Barta's rule for hard-core bosons on a wheel with six spokes

The bonds ⟨ij⟩ are 1–2, 1–6, 1–7, 2–3, 2–7, 3–4, 3–7, 4–5, 4–7, 5–6, 5–7, 6–7. N bosons, at most one to a site, have H = Σ [V nᵢnⱼ + t(bᵢ†bⱼ + bⱼ†bᵢ)]. Does Barta's rule, that E₀ ≥ min Hψ/ψ for positive ψ, apply to the lowest level E₀ of the sector named? Enclose that level.
  (a) N = 2; t = 1; V = 4 on 1–2, 1–6, 2–3, 3–4, 4–5, 5–6 and −2 elsewhere; odd under the site swap (1 2)(3 6)(4 5) and odd under the site swap (1 4)(2 5)(3 6)
  (b) N = 2; t = 1 on 1–2, 1–6, 2–3, 3–4, 4–5, 5–6 and 2 elsewhere; V = −2; odd under the site swap (1 2)(3 6)(4 5) and odd under the site swap (1 4)(2 5)(3 6)

Bounds are rounded outwards (lower ones down, upper ones up). Percentages come from the rounded numbers as printed.

(a) The amplitudes (with their weights) are ψ₁ on 1010000 (4), ψ₂ on 1000100 (2), ψ₃ on 1000010 (4), ψ₄ on 1000001 (4), ψ₅ on 0010001 (2). Configurations unrelated to these vanish in this sector. The weight w counts the configurations that share an amplitude, up to a sign. H is symmetric for the squared norm Σ wψ², and ⟨H⟩ = Σ wψ(Hψ)/Σ wψ². Now
  (Hψ)₁ = −ψ₃ + ψ₄ + ψ₅
  (Hψ)₂ = 2ψ₃ + 2ψ₄
  (Hψ)₃ = −ψ₁ + ψ₂ + 4ψ₃ + ψ₄ − ψ₅
  (Hψ)₄ = ψ₁ + ψ₂ + ψ₃ − 3ψ₄ − ψ₅
  (Hψ)₅ = 2ψ₁ − 2ψ₃ − 2ψ₄ − 2ψ₅
The rule needs every off-diagonal element of H to be negative or zero. Around ψ₃ → ψ₁ → ψ₅ → ψ₃ the elements are −1, 1, −2. An odd number are positive, and changing the signs of amplitudes keeps the elements' product. So they cannot all be made negative, and the rule does not apply.

For an upper bound, ψ = (−2, −2, 0, 5, 5) has Hψ = (10, 10, 0, −24, −24) and ⟨H⟩ = (−80 − 40 − 480 − 240)/(16 + 8 + 100 + 50) = −140/29 ≤ −4.8275. Yet (3, 1, 1, 1, 1) goes to (1, 4, 2, 1, 0), from which the rule would give the false E₀ ≥ 0.

Making every off-diagonal element negative can only lower E₀, as replacing ψ by |ψ| shows, and then the rule holds. That matrix maps (5, 6, 4, 11, 12) to (−27, −30, −18, −60, −64), so E₀ ≥ −60/11 ≥ −5.4546. Completing squares keeps the signs:
  ⟨ψ|H + 5|ψ⟩ = (2/5)(5ψ₂ + 2ψ₃ + 2ψ₄)² + (2/3)(2ψ₁ − 2ψ₃ − 2ψ₄ + 3ψ₅)² + (4/39)(13ψ₁ − ψ₃ + 5ψ₄)² + (4/1235)(4ψ₃ + 19ψ₄)² + (600/19)ψ₃² ≥ 0,
so E₀ ≥ −5.

Hence −5 ≤ E₀ ≤ −4.8275, a gap of 6.1% of the trial energy's depth below the best unsymmetrized configuration (at −2). Numerically (uncertified) E₀ ≈ −4.8284, so the lower bound has over 99% of the slack.

(b) Now
  (Hψ)₁ = −ψ₃ + 2ψ₄ + 2ψ₅
  (Hψ)₂ = 2ψ₃ + 4ψ₄
  (Hψ)₃ = −ψ₁ + ψ₂ − 2ψ₃ + 2ψ₄ − 2ψ₅
  (Hψ)₄ = 2ψ₁ + 2ψ₂ + 2ψ₃ − 3ψ₄ − ψ₅
  (Hψ)₅ = 4ψ₁ − 4ψ₃ − 2ψ₄ − 2ψ₅
Around ψ₃ → ψ₁ → ψ₅ → ψ₃ the elements are −1, 2, −4, so again the rule does not apply.

For an upper bound, ψ = (−3, −3, 0, 5, 5) has Hψ = (20, 20, 0, −32, −32) and ⟨H⟩ = (−240 − 120 − 640 − 320)/(36 + 18 + 100 + 50) = −110/17 ≤ −6.4705. Yet (3, 1, 1, 3, 1) goes to (7, 14, 0, 0, 0), from which the rule would give the false E₀ ≥ 0.

With its off-diagonal elements made negative, H maps (6, 6, 8, 9, 11) to (−48, −52, −68, −78, −96), so E₀ ≥ −96/11 ≥ −8.7273. Better,
  ⟨ψ|H + 7|ψ⟩ = (2/7)(7ψ₂ + 2ψ₃ + 4ψ₄)² + (2/5)(4ψ₁ − 4ψ₃ − 2ψ₄ + 5ψ₅)² + (4/135)(27ψ₁ + 3ψ₃ + 14ψ₄)² + (40/3591)(6ψ₃ + 19ψ₄)² + (224/19)ψ₃² ≥ 0,
so E₀ ≥ −7.

Hence −7 ≤ E₀ ≤ −6.4705, a gap of 12% of the trial energy's depth below the best unsymmetrized configuration (at −2). Numerically E₀ ≈ −6.4721, so the lower bound has over 99% of the slack.